A trapped particle with a non-parabolic dispersion

(a) A particle in three dimensions has the energy K + 4r², with ħ = 1 and K = 16p² − 40/√(1 + p²), where p is the size of its momentum. Enclose its lowest level, written 4E₀.
(b) Enclose its lowest level with angular momentum ℓ = 2, written 4E₀. The rest is as in (a).
(c) Enclose its lowest level with angular momentum ℓ = 3, written 4E₀. The rest is as in (a).

Bounds are rounded outwards (lower ones down, upper ones up). Gaps and percentages come from the rounded numbers as printed.

(a) In momentum space the trap acts as the kinetic energy and K as the potential. Renaming p as r and dividing by 4 gives H = −∇² + V. Here V = 4r² − 10/√(1 + r²). The ground state has no node, so work among radial states. Here ∇²ψ = ψ″ + 2ψ′/r, with weight r². Put y = 1/√(1 + r²) ∈ (0, 1], so that y′ = −ry³, r² = 1/y² − 1 and V = 4/y² − 4 − 10y.

For real W(r), integrating ‖ψ′ + Wψ‖² by parts gives H = A†A + U, with A = d/dr + W and U = V + div W − W², where div W = W′ + 2W/r. As A†A ≥ 0, E₀ ≥ inf U, and a number lies under U if the difference can be written with no negative term.

With W = ary, U = 4/y² − a² − 4 + (2a − 10)y + a²y² + ay³, and inf U is largest near a = 2.95. For W = 3ry,
  div W = 6y + 3y³ and W² = 9 − 9y²
  U = 4/y² − 13 − 4y + 9y² + 3y³
  y²(U + 8/3) = 4 − 31y²/3 − 4y³ + 9y⁴ + 3y⁵ = (y − 4/5)²(6257/2375 + 404y/25 + 69y²/5 + 3y³) + (1156/285)(y − 321/425)² ≥ 0
so E₀ ≥ −8/3 > −2.67.

Upper bound. The mean energy of any trial state is at least E₀. Take ψ = φ = y⁵, so that ψ′/φ = −5ry². Averaging over the normalized φ², ⟨yⁿ⁺²⟩/⟨yⁿ⟩ = (n + 7)/(n + 10) and ⟨y⟩ = 4096/(1575π) (a ratio of beta functions), so ⟨1/y²⟩ = 8/5, ⟨y⟩ = 4096/(1575π), ⟨y²⟩ = 7/10 and ⟨y⁴⟩ = 21/40. Then
  kinetic = ⟨25y² − 25y⁴⟩ = 35/2 − 105/8 = 35/8
  potential = ⟨4/y² − 4 − 10y⟩ = 32/5 − 4 − 8192/(315π) = 12/5 − 8192/(315π)
and E₀ ≤ 35/8 + 12/5 − 8192/(315π) < −1.50.

So −2.67 ≤ E₀ ≤ −1.50, a gap of 15% of the zero-point energy (8.01). Numerically (uncertified) E₀ ≈ −1.991. On the same scale the lower bound misses it by 8.5%, and the upper by 6.1%.

(b) Here V = 4r² − 10/√(1 + r²). Writing ψ = r²Yf(r), with Y a spherical harmonic, makes f a radial function in 7 dimensions, with ∇²f = f″ + 6f′/r and weight r⁶.

For real W(r), integrating ‖f′ + Wf‖² by parts gives H = A†A + U, with A = d/dr + W and U = V + div W − W², where div W = W′ + 6W/r.

With W = ary, U = 4/y² − a² − 4 + (6a − 10)y + a²y² + ay³, and inf U is largest near a = 3.47. For W = 10ry/3,
  div W = 20y + 10y³/3 and W² = 100/9 − 100y²/9
  U = 4/y² − 136/9 + 10y + 100y²/9 + 10y³/3
  y²(U − 19/3) = 4 − 193y²/9 + 10y³ + 100y⁴/9 + 10y⁵/3 = (y − 2/3)²(5027/972 + 790y/27 + 140y²/9 + 10y³/3) + (5329/972)(y − 122/219)² ≥ 0
so E₀ ≥ 19/3 > 6.3.

Upper bound. Take f = φ = y^(13/2), so that f′/φ = −13ry²/2. Averaging over the normalized φ², ⟨yⁿ⁺²⟩/⟨yⁿ⟩ = (n + 6)/(n + 13) and ⟨y⟩ = 3465π/16384 (a ratio of beta functions), so ⟨1/y²⟩ = 11/4, ⟨y⟩ = 3465π/16384, ⟨y²⟩ = 6/13 and ⟨y⁴⟩ = 16/65. Then
  kinetic = ⟨169y²/4 − 169y⁴/4⟩ = 39/2 − 52/5 = 91/10
  potential = ⟨4/y² − 4 − 10y⟩ = 11 − 4 − 17325π/8192 = 7 − 17325π/8192
and E₀ ≤ 91/10 + 7 − 17325π/8192 < 9.5.

So 6.3 ≤ E₀ ≤ 9.5, a gap of 18% of the height above the bottom of the well (17.6). Numerically (uncertified) E₀ ≈ 7.60. On the same scale the lower bound misses it by 7.4%, and the upper by 11%.

(c) Here V = 4r² − 10/√(1 + r²). Writing ψ = r³Yf(r), with Y a spherical harmonic, makes f a radial function in 9 dimensions, with ∇²f = f″ + 8f′/r and weight r⁸.

For real W(r), integrating ‖f′ + Wf‖² by parts gives H = A†A + U, with A = d/dr + W and U = V + div W − W², where div W = W′ + 8W/r.

With W = ary, U = 4/y² − a² − 4 + (8a − 10)y + a²y² + ay³, and inf U is largest near a = 3.72. For W = 7ry/2,
  div W = 28y + 7y³/2 and W² = 49/4 − 49y²/4
  U = 4/y² − 65/4 + 18y + 49y²/4 + 7y³/2
  y²(U − 541/50) = 4 − 2707y²/100 + 18y³ + 49y⁴/4 + 7y⁵/2 = (y − 3/5)²(898/125 + 912y/25 + 329y²/20 + 7y³/2) + (18/5)(y − 47/75)² ≥ 0
so E₀ ≥ 541/50 > 10.8.

Upper bound. Take f = φ = y^(15/2), so that f′/φ = −15ry²/2. Averaging over the normalized φ², ⟨yⁿ⁺²⟩/⟨yⁿ⟩ = (n + 6)/(n + 15) and ⟨y⟩ = 6435π/32768 (a ratio of beta functions), so ⟨1/y²⟩ = 13/4, ⟨y⟩ = 6435π/32768, ⟨y²⟩ = 2/5 and ⟨y⁴⟩ = 16/85. Then
  kinetic = ⟨225y²/4 − 225y⁴/4⟩ = 45/2 − 180/17 = 405/34
  potential = ⟨4/y² − 4 − 10y⟩ = 13 − 4 − 32175π/16384 = 9 − 32175π/16384
and E₀ ≤ 405/34 + 9 − 32175π/16384 < 14.8.

So 10.8 ≤ E₀ ≤ 14.8, a gap of 18% of the height above the bottom of the well (22.1). Numerically (uncertified) E₀ ≈ 12.14. On the same scale the lower bound misses it by 6.1%, and the upper by 12%.